Bottom of the lowest band, from local energies, in a body-centred tetragonal lattice with space group I4₁22

A particle in the infinite continuum has H = −∇² + V, where

V = −0.2 C₁ − 0.6 C₂
C₁ = cos x cos z + cos x sin z + cos y cos z − cos y sin z
C₂ = sin x sin y

The coordinates are the phases bᵢ·r of the conventional cell's reciprocal basis, so ∇² = ∂x² + ∂y² + 0.25∂z², with energies in units of ħ²b₁²/2m. Reciprocal vectors G = (h, j, l) have integer entries with h + j + l even, and |G|² = h² + j² + 0.25l². Bound the least energy E₀, which is measured from V's mean.

Bounds are rounded outwards (lower ones down, upper ones up). Percentages come from the printed numbers.

Term by term V ≥ −(0.2×4 + 0.6×1) = −1.4, and subdividing the cell proves V ≥ v = −0.667. To improve on E₀ ≥ −0.667, write H = (∇ + ∇S)†·(∇ + ∇S) + ε, with S real and periodic. Here ε = V + ∇²S − |∇S|² is the local energy of exp(−S). The first term is nonnegative and annihilates exp(−S), so min ε ≤ E₀ ≤ max ε (Barta).

Build S from C₁ and C₂. Each symmetrized wave C below has −∇²C = tC, so its coefficient in ∇Cᵢ·∇Cⱼ is that in CᵢCⱼ times (tᵢ + tⱼ − t)/2.

wave | t | size at most
C₁ | 1.25 | 4
C₂ | 2 | 1
C₃ = cos x cos y cos 2z | 3 | 1
C₄ = cos 2x + cos 2y | 4 | 2
C₅ = cos 2x sin 2z − cos 2y sin 2z | 5 | 2
C₆ = cos(2x + y) cos z − cos(2x − y) sin z + cos(x + 2y) cos z + cos(x − 2y) sin z | 5.25 | 4
C₇ = cos(2x + y) sin z − cos(2x − y) cos z − cos(x + 2y) sin z − cos(x − 2y) cos z | 5.25 | 4
C₈ = cos 2x cos 2y | 8 | 1

C₁² = 1 + 2 C₃ + (1/2) C₄ + (1/2) C₅, so |∇C₁|² = 5/4 − (1/2) C₃ − (3/8) C₄ − (5/8) C₅
C₁C₂ = −(1/4) C₆ − (1/4) C₇, so ∇C₁·∇C₂ = (1/4) C₆ + (1/4) C₇
C₂² = 1/4 − (1/4) C₄ + (1/4) C₈, so |∇C₂|² = 1/2 − (1/2) C₈

For S = s₁C₁ + s₂C₂, ε has mean −1.25 s₁² − 0.5 s₂², and its terms include C₁ times −0.2 − 1.25 s₁ and C₂ times −0.6 − 2 s₂.

The coefficients −0.16 and −0.3 would make ∇²S cancel V. Taking just that, S = −0.16 C₁ − 0.3 C₂ gives
ε = −0.077 + 0.0128 C₃ + 0.0096 C₄ + 0.016 C₅ − 0.024 C₆ − 0.024 C₇ + 0.045 C₈.
The waves add up to at most 0.30100 in size, so E₀ ≥ −0.3780.

Tuned for the true minimum, S = −0.13 C₁ − 0.26 C₂ gives
ε = −0.054925 − 0.0375 C₁ − 0.08 C₂ + 0.00845 C₃ + 0.0063375 C₄ + 0.0105625 C₅ − 0.0169 C₆ − 0.0169 C₇ + 0.0338 C₈.
At (0, π/2, 0), ε ≈ −0.1262, and subdivision proves −0.1315 ≤ ε ≤ 0.098 everywhere.

Since min ε is concave in S, it can be maximized numerically, and then proved by subdivision. The listed waves join S in order of their terms' sizes in the last ε above. The shortfall is measured from the upper end of −0.074540 ≤ E₀ ≤ −0.074539, which Ritz's method and a Schur complement give in 627 fully symmetric functions (the ground state is positive, so it has that symmetry).

waves in S | rounded coefficients of C₁, C₂ | E₀ ≥ | relative shortfall | time
C₁ and C₂ | −0.13, −0.27 | −0.1309 | 76% | 0.1 s
+ C₆, C₇ | −0.13, −0.27 | −0.1298 | 74% (little gain) | 0.3 s
+ C₃, C₄, C₅, C₈ | −0.15, −0.29 | −0.0820 | 10% | 0.4 s
+ 8 more from the previous row's ε | −0.15, −0.30 | −0.0758 | 1.7% | 0.6 s
+ 16 more from the previous row's ε | −0.16, −0.30 | −0.07495 | 0.55% | 1.2 s

Add one wave to C₁ and C₂ and optimize again. C₅ with a rounded coefficient of 0.00059 gives E₀ ≥ −0.1283 (removing 4.6% of the shortfall) and C₈ with 0.0016 gives −0.1247 (11%). C₃, C₄, C₆ and C₇ each remove little or nothing.

Second-order perturbation theory gives −0.2²×1/1.25 − 0.6²×(1/4)/2 ≈ −0.07700, which is provably too low, by about 3.3% of |E₀|.